Electron capture from He⁺ (n = 2) into F⁸⁺ (n = 7)

An electron in ℝ³ has H = −½Δ − 9/r_A − 2/r_B in atomic units, with A and B fixed R apart. In ξ = (r_A+r_B)/R and η = (r_B−r_A)/R, the level 8kσ of FHe¹⁰⁺ has axial angular momentum m = 0, no node in ξ and 7 nodes in η, and 9lσ has one more in η (the names are those of the united atom). How close do their energies E come for 15 ≤ R ≤ 25?

Bounds are rounded outwards (lower ones down, upper ones up). Percentages and the tables' bounds on the gap come from the printed numbers.

A's n = 7 parabolic state with n₁ = 0, n₂ = 6 has E ≈ −81/98 − 2/R − 14/R² − 2744/(27R³), and B's n = 2 state with n₂ = 1 has E ≈ −1/2 − 9/R − 27/(2R²) − 27/(2R³). To order 1/R these uncertified curves meet at 7/(16/49) = 21.4, and with all their terms at 20.7. Their combinations have 6 + 1 = 7 or 8 nodes in η.

With E = −2p²/R², 2r_Ar_B(H−E) is the sum of X = −∂(ξ²−1)∂ + p²(ξ²−1) − 11Rξ on ξ > 1 and Y = −∂(1−η²)∂ + p²(1−η²) − 7Rη on |η| < 1. Both levels use X's lowest eigenvalue α, with Y's eighth or ninth β. Those never coincide, so 8kσ and 9lσ can't cross. As α + β grows with p and vanishes at a level, the level is above a trial energy exactly when α + β > 0 there. On Laguerre and Legendre series, X and Y are diagonal plus a sum of squares. Dropping the squares beyond a cut gives exact floors under α and β, and zeroing the coefficients beyond it gives ceilings.
At R = 20.45 and p = 14.3, 8kσ has α ≤ −204.2 and β ≤ 203.9, so α + β ≤ −0.3, and 9lσ has α ≥ −204.3 and β ≥ 204.4, so α + β ≥ 0.1. In Y, 204.5(1−η²) − 143.2η crests at η = −0.35 with the value 229.6, 25.7 above 8kσ's β ≈ 203.9, so the electron has to tunnel from B to A.

At 20.45, cuts at N Laguerre and L Legendre terms give:
N | L | 8kσ | 9lσ | apart by at least | time
2 | 14 | [−2.50, −0.97] | [−2.44, −0.83] | overlap | 20 ms
2 | 16 | [−1.77, −0.97] | [−1.30, −0.89] | overlap | 20 ms
2 | 18 | [−1.30, −0.97] | [−1.03, −0.94] | overlap | 20 ms
3 | 20 | [−1.004, −0.979] | [−0.979, −0.971] | overlap | 20 ms
3 | 23 | [−0.98147, −0.98096] | [−0.97645, −0.97605] | 0.00451 | 20 ms
4 | 26 | [−0.98105, −0.98103] | [−0.97612, −0.97611] | 0.00491 | 20 ms

From 15 to 25 the two trade places. The last column has each one's probability (uncertified) of being on B's side of the crest in Y's potential.
R | 8kσ | 9lσ | gap ≤ | on B
15 | [−1.19, −1.18] | [−1.07, −1.06] | 0.13 | 0.84, 0.20
19.5 | [−1.006, −1.005] | [−0.991, −0.990] | 0.016 | 0.90, 0.10
20.2 | [−0.9866, −0.9865] | [−0.9804, −0.9803] | 0.0063 | 0.70, 0.30
20.45 | [−0.981041, −0.981040] | [−0.976113, −0.976112] | 0.00493 | 0.40, 0.59
20.8 | [−0.9755, −0.9754] | [−0.9687, −0.9686] | 0.0069 | 0.09, 0.91
21.5 | [−0.968, −0.967] | [−0.953, −0.952] | 0.016 | 0.01, 0.99
25 | [−0.939, −0.938] | [−0.885, −0.884] | 0.055 | <0.01, >0.99

A table says nothing between its rows, but the product RE falls as R grows, by the virial theorem. So on a stretch [x, y] the gap is at least (y × 9lσ's floor at y − x × 8kσ's ceiling at x)/y. For instance,
on [23.7, 25], (23.7×0.947 − 25×0.885)/25 ≥ 0.0127;
on [22.77, 23.7], (22.77×0.955 − 23.7×0.907)/23.7 ≥ 0.0105;
on [22.12, 22.77], (22.12×0.961 − 22.77×0.925)/22.77 ≥ 0.00856;
on [20.479, 20.532], (20.479×0.9804 − 20.532×0.9746)/20.532 ≥ 0.00326;
on [20.427, 20.479], (20.427×0.9814 − 20.479×0.9756)/20.479 ≥ 0.00330;
on [20.372, 20.427], (20.372×0.9826 − 20.427×0.9766)/20.427 ≥ 0.00335;
on [16.5, 17.86], (16.5×1.112 − 17.86×1.016)/17.86 ≥ 0.0113;
on [15, 16.5], (15×1.182 − 16.5×1.04)/16.5 ≥ 0.0345.
26 stretches prove a gap of at least 0.00300, 49 stretches (1.2 s) prove 0.00450, and 104 stretches (3.4 s) prove 0.00485. So the least gap is in [0.00485, 0.00493], which fixes it to 1.6%; its top end is 0.99% of He⁺'s n = 2 binding energy.

The slopes of the two series differ by 7/R² − 1/R³ − 264/R⁴ = 0.0150 at R = 20.5. With that, Landau–Zener theory (no bound) gives even odds of capture in one passage at the radial speed π(0.00493)²/(2 ln 2 × 0.0150) = 0.0037.